Bounds on the magnetization of the extended Hubbard model on the Lieb ladder at n = 1

Spin-½ electrons move on an infinite one-dimensional lattice with sites A, B, C, D and E in each cell. Each cell's bonds, with the far end's cell offset in brackets, are of two types:
  α: A–C, B–D, C–A(1), D–B(1)
  β: A–E, B–E
Coordination numbers are 3 for A and B, and 2 for C, D and E.

  H = Σ_bonds [−t T_ij + V q_i q_j] + Σ_sites (U/2) q_i²,

with T_ij = Σ_σ (c†_iσ c_jσ + h.c.) and q_i = n_i − 1. Here t = 1, V = 1 and U = 8. There is n = 1 electron per site. Let m be twice the total Sᶻ per site, and e(m) the lowest energy per site at that m. How large can m be in a ground state, with and without a field term −b m?

Bounds are rounded outwards (lower ones down, upper ones up), and the lines' intercepts down; a tiny safety margin can shift even round values. Percentages come from the printed numbers, and the percentage of saturation is rounded up.

Lower bounds come from Anderson's argument. In a symmetry-averaged state equivalent terms have equal means, so one cell of H − 2bSᶻ has the same mean as any cluster operator h with the same total coefficient for each type of term. That mean is at least the lowest level of h over all particle numbers. The equivalent sites are A ~ B and C ~ D. The coefficients are optimized on the sites C0 A1 C1 E1, and then on A0 B0 C0 D0 E0 A1 B1 E1, in 5 s a point. Sites are named by position, so B1 is site B of cell 1. Upper bounds are from matrix-product states of bond dimension up to 56. The gap between the two is given relative to the energy 0.402 that the lowest trial state gains over uncorrelated sites, filled at random so as to minimize just the on-site terms. These have energy 0.

At m = 1/5, with sites numbered from 1 as listed, the coefficients on four sites, at b = 0, round to
  h = −4(T_12 + T_23)/2 − 2 T_24 + 8 q_2² + 8(q_1² + q_3²)/2 + 4 q_4² + 4(q_1 q_2 + q_2 q_3)/2 + 2 q_2 q_4.
With 0, 1, 2, … electrons the lowest levels are about 26.00, 10.71, 3.69, 0.18, −2.821, 0.18, 3.69, 10.71, 26.00. The proved minimum gives e ≥ −2.8213/5 ≥ −0.565.

At m = 13/15, the coefficients on four sites, at b = 0.903, round to
  h = −4(T_12 + T_23)/2 − 2 T_24 + 8 q_2² + 8(q_1² + q_3²)/2 + 4 q_4² + 4(q_1 q_2 + q_2 q_3)/2 + 2 q_2 q_4 − 3.612 Sᶻ_2 − 3.612(Sᶻ_1 + Sᶻ_3)/2 − 1.806 Sᶻ_4.
The levels are about 26.00, 9.00, 3.55, −1.40, −4.515, −1.40, 3.55, 9.00, 26.00. The proved minimum gives e ≥ [−4.5151 + 0.903 × 13/3]/5 ≥ −0.121.

The table's other lower bounds, including all those on 8 sites, come from separate certificates that are not shown. Unless stated otherwise, what follows uses the better lower bound in each row. Full polarization is m = 1. Each certificate holds at every m, as a line of slope b below e(m).
m | lower bound, 4 sites | lower bound, 8 sites | upper bound | gap | the better bound's line
0 | −0.565 | −0.552 | −0.399 | 38% | −0.552
1/5 | −0.565 | −0.522 | −0.402 | 30% | −0.558 + 0.179m
2/5 | −0.539 | −0.448 | −0.339 | 27% | −0.618 + 0.425m
3/5 | −0.362 | −0.318 | −0.244 | 18% | −0.782 + 0.773m
4/5 | −0.181 | −0.162 | −0.128 | 8.5% | −0.809 + 0.808m
13/15 | −0.121 | −0.108 | −0.086 | 5.5% | −0.809 + 0.808m
The fully polarized state is a single product state, with e(1) = 0 exactly.

Without a field, no line may lie above a trial energy at the ground state's m. Here the state with m = 1/5 reaches −0.402, so m ≤ (−0.402 + 0.782)/0.773 ≤ 0.50. That is 50% of saturation at most. By convexity and spin reversal e(0) is the minimum, so full polarization costs at least 0.000 + 0.402 = 0.402 and at most 0.000 + 0.552 = 0.552 per site. To beat the state with m = 13/15, saturation needs b ≥ (0.000 + 0.086)/(2/15) ≥ 0.645.

In a field, m minimizes e − bm. A line a + sm and a trial value Φ of e − bm then require a + (s − b)m ≤ Φ.
  At b = 0.2 the state with m = 1/5 reaches −0.442, so m ≤ (−0.442 + 0.782)/(0.773 − 0.2) ≤ 0.60.
  At b = 0.3 the state with m = 1/5 reaches −0.462, so m ≤ (−0.462 + 0.782)/(0.773 − 0.3) ≤ 0.68.
  At b = 0.5 the state with m = 3/5 reaches −0.544, so m ≤ (−0.544 + 0.809)/(0.808 − 0.5) ≤ 0.87.
  At b = 0.6 the state with m = 4/5 reaches −0.608, so m ≥ (−0.608 + 0.558)/(0.179 − 0.6) ≥ 0.11 and m ≤ (−0.608 + 0.809)/(0.808 − 0.6) ≤ 0.97.

Convexity also brackets the field that holds a given m between chords (lower limits under 0.01 are left out):
  m = 1/5: b ≤ (0.000 + 0.522)/0.8 ≤ 0.66
  m = 2/5: b ≤ (0.000 + 0.448)/0.6 ≤ 0.75
  m = 3/5: b ≥ (−0.318 + 0.402)/0.4 ≥ 0.21 and b ≤ (0.000 + 0.318)/0.4 ≤ 0.80
  m = 4/5: b ≥ (−0.162 + 0.339)/0.4 ≥ 0.44 and b ≤ (0.000 + 0.162)/0.2 ≤ 0.81
  m = 13/15: b ≥ (−0.108 + 0.244)/(4/15) ≥ 0.51 and b ≤ (0.000 + 0.108)/(2/15) ≤ 0.81